A moment bootstrap for the ionic Hubbard model on the Lieb lattice at n = 1

Spin-½ electrons move on an infinite two-dimensional lattice with sites A, B and C in each cell. Each cell's bonds, with the far end's cell offset in brackets, are A–B, A–C, B–A(1,0), C–A(0,1). Coordination numbers are 4 for A, and 2 for B and C.

  H = −Σ_bonds t T_ij + Σ_sites [(U/2) q_i² + ε q_i],

with T_ij = Σ_σ (c†_iσ c_jσ + h.c.) and q_i = n_i − 1. Here t = 1 and U = 2; ε = −3 on A; ε = 3 on B and C. There is n = 1 electron per site, and e is the ground-state energy per site. Which families of operators raise the lower bound on e most?

Bounds on e are rounded outwards (lower ones down, upper ones up). Gaps and percentages come from the rounded bounds.

For any operators O_a, the matrix ⟨O_a† O_b⟩ is positive semidefinite. The expectation values (moments) of a ground state averaged over the symmetries of H obey this. So the least energy of all symmetric moments that do, and that have the given density, is a lower bound, which a sum of squares certifies. Sites are named by position, so B10 is site B of cell (1,0). The equations of motion
  [c↑(A11), H] = −[c↑(B01) + c↑(C10) + c↑(B11) + c↑(C11)] − 3 c↑(A11) + 2(n↓(A11) − ½) c↑(A11),
  [c↑(B00), H] = −[c↑(A00) + c↑(A10)] + 3 c↑(B00) + 2(n↓(B00) − ½) c↑(B00)
suggest which O to try.

Positive density matrices on single bonds, kept throughout, give e ≥ −2.58677. At that optimum the amplitudes g = ⟨c†_i↑ c_j↑⟩ around site A have Σg² = 4 × 0.3834² ≈ 0.588, above Pauli's limit ⟨n↑⟩(1 − ⟨n↑⟩) = 0.761 × 0.239 ≈ 0.182. Operators are taken from windows: those of radius 0 to 5, counted in bonds, around the site B00 hold 1, 3, 9, 15, 31 and 41 sites. Taking as O every c_i and c†_i in the largest window gives −1.87019. That optimum has Σg² = 4 × 0.1693² ≈ 0.115. The site is empty, spin up, spin down or doubly occupied with probabilities 0, 0.1372, 0.1372 and 0.7256, for which Cauchy–Schwarz allows 0.1372(√0 + √0.7256)² ≈ 0.100, so no state has these moments. Adding b_iσ = (2n_i,−σ − 1)c_iσ gives −1.84541. With windows of radius 0, 1, 2, 3 and 5 this bound is −2.58677, −2.53111, −1.85377, −1.84614 and −1.84541.

Upper bounds come from trial states. Uncorrelated sites, filled at random so as to minimize just the on-site terms, have energy −4/3. A Hartree–Fock state (local spins up to 0.26, a net spin of 0.17 per site) gives e ≤ −1.81738. Separate strips holding 15/16 of the bonds, in matrix-product states of bond dimension 50, give e ≤ −1.75296. A gap is the distance from a lower bound to −1.81738, relative to the energy −4/3 + 1.81738 ≈ 0.48405 gained over the uncorrelated sites.

Each round now tries every remaining family and keeps the best. One-site operators fill the window of radius 3, and the others that of radius 2, which has 8 bonds. Here a pair i, j is a bond; a triple i, j, k is any three connected sites; l is two bonds from i; S is the spin. Adjoints and all spin components are included. The 4-site ρ is the density matrix of the sites B01 C10 A11 B11. A ground state also has ⟨[H, O]⟩ = 0, which is tried for number-conserving O of low degree whose equation needs no new moments. Trials above a size limit were skipped. Each entry is the rise of the rounded lower bound, in percent of the distance 0.02803 from −1.84541 to the upper bound, and 0 stands for anything under 0.05.
family | new moments at first | round 1 | round 2 | round 3 | round 4 | round 5
{n_i, n_i², S_i, c†_i c_j} | 154 | 8.3 | 0 | 0 | 0 | 0.1
{c_i c_i, c_i c_j} | 51 | 12.7 | 0 | 0.1 | 0.2 | 0
q_i c_j | 173 | 10.3 | 6.4 | kept | kept | kept
S_i c_j | 194 | 62.0 | kept | kept | kept | kept
c†_i c_j c_j | 173 | 0.4 | 1.5 | 1.3 | 1.7 | not tried
S_i S_j | 24 | 0 | 0 | 0 | 0 | 0
q_i q_j | 12 | 0 | 0 | 0 | 0 | 0
S_i b_j | 194 | 18.1 | 3.7 | 1.1 | 1.7 | kept
q_i b_j | 173 | 16.7 | 4.5 | 0.6 | 0.7 | not tried
c†_i c_j c_k | 1237 | 8.8 | not tried | not tried | not tried | not tried
c_i c_l | 45 | 0 | 0 | 0 | 0 | 0
S_i c_l | 352 | 6.8 | 3.5 | 2.7 | kept | kept
4-site ρ | 464 | 15.2 | 0.1 | 0 | 0.1 | not tried
⟨[H, O]⟩ = 0 | 0 | 4.4 | 0.1 | 0.1 | 0.1 | 0.1
Once S_i c_j is in, the gain from c†_i c_j c_j grows from 0.4% to 1.5%. Most of what 4-site ρ offered in round 1 is also supplied by S_i c_j. Most of what S_i b_j offered in round 1 is also supplied by S_i c_j.

In the ladder each row adds to those above it. The last columns are some uncertified means at one optimum. Sums and limits use their unrounded values.
added | moments | largest matrix | seconds for this solve alone | lower bound | gap | q_i² on A | q_i on A | q_i on B and C | T_ij | S_i·S_j | Σg² | its Cauchy–Schwarz limit
bonds only | 14 | 4 | <0.1 | −2.58677 | 159% | 0.607 | 0.521 | −0.261 | 1.534 | −0.257 | 0.588 | 0.180
c_i | 58 | 41 | <0.1 | −1.87019 | 11% | 0.726 | 0.726 | −0.363 | 0.677 | −0.144 | 0.115 | 0.100
b_i | 164 | 82 | 0.3 | −1.84541 | 5.8% | 0.768 | 0.752 | −0.376 | 0.647 | −0.144 | 0.105 | 0.107
S_i c_j | 358 | 98 | 0.6 | −1.82804 | 2.2% | 0.786 | 0.768 | −0.384 | 0.626 | −0.045 | 0.098 | 0.102
q_i c_j | 567 | 114 | 1 | −1.82626 | 1.8% | 0.787 | 0.769 | −0.384 | 0.625 | −0.043 | 0.098 | 0.102
S_i c_l | 1070 | 140 | 4 | −1.82551 | 1.7% | 0.788 | 0.770 | −0.385 | 0.624 | −0.041 | 0.097 | 0.101
S_i b_j | 1473 | 156 | 8 | −1.82502 | 1.6% | 0.789 | 0.770 | −0.385 | 0.623 | −0.041 | 0.097 | 0.101
{n_i, n_i², S_i, c†_i c_j} | 1593 | 156 | 9 | −1.82498 | 1.6% | 0.789 | 0.770 | −0.385 | 0.623 | −0.041 | 0.097 | 0.101
A spin with four neighbours has Σ_j S_i·S_j ≥ −1.5. In the row 'b_i', site A holds a spin with probability 0.232, which allows −0.348, yet the sum is −0.574. The later rows respect this to 0.01 at that site.

From the bound −1.82498 after round 5, leaving out c_i costs 0.02269; b_i costs 0.01821; S_i c_j costs 0.00743; S_i c_l costs 0.00096; q_i c_j costs 0.00095; S_i b_j costs 0.00052; {n_i, n_i², S_i, c†_i c_j} costs 0.00004.

The gap 0.00760 of the best bound splits among the terms of H by the difference of their uncertified means:
term | coefficient per site | mean in the bound | in the best trial state | part of the gap
q_i² on A | 1/3 | 0.78934 | 0.80351 | 0.0047
q_i on A | −1 | 0.77038 | 0.77980 | −0.0094
q_i² on B and C | 2/3 | 0.42509 | 0.44271 | 0.0117
q_i on B and C | 2 | −0.38519 | −0.38990 | −0.0094
T_ij | −4/3 | 0.62304 | 0.61557 | 0.0100

Result: −1.82498 ≤ e ≤ −1.81738, a gap of 1.6%.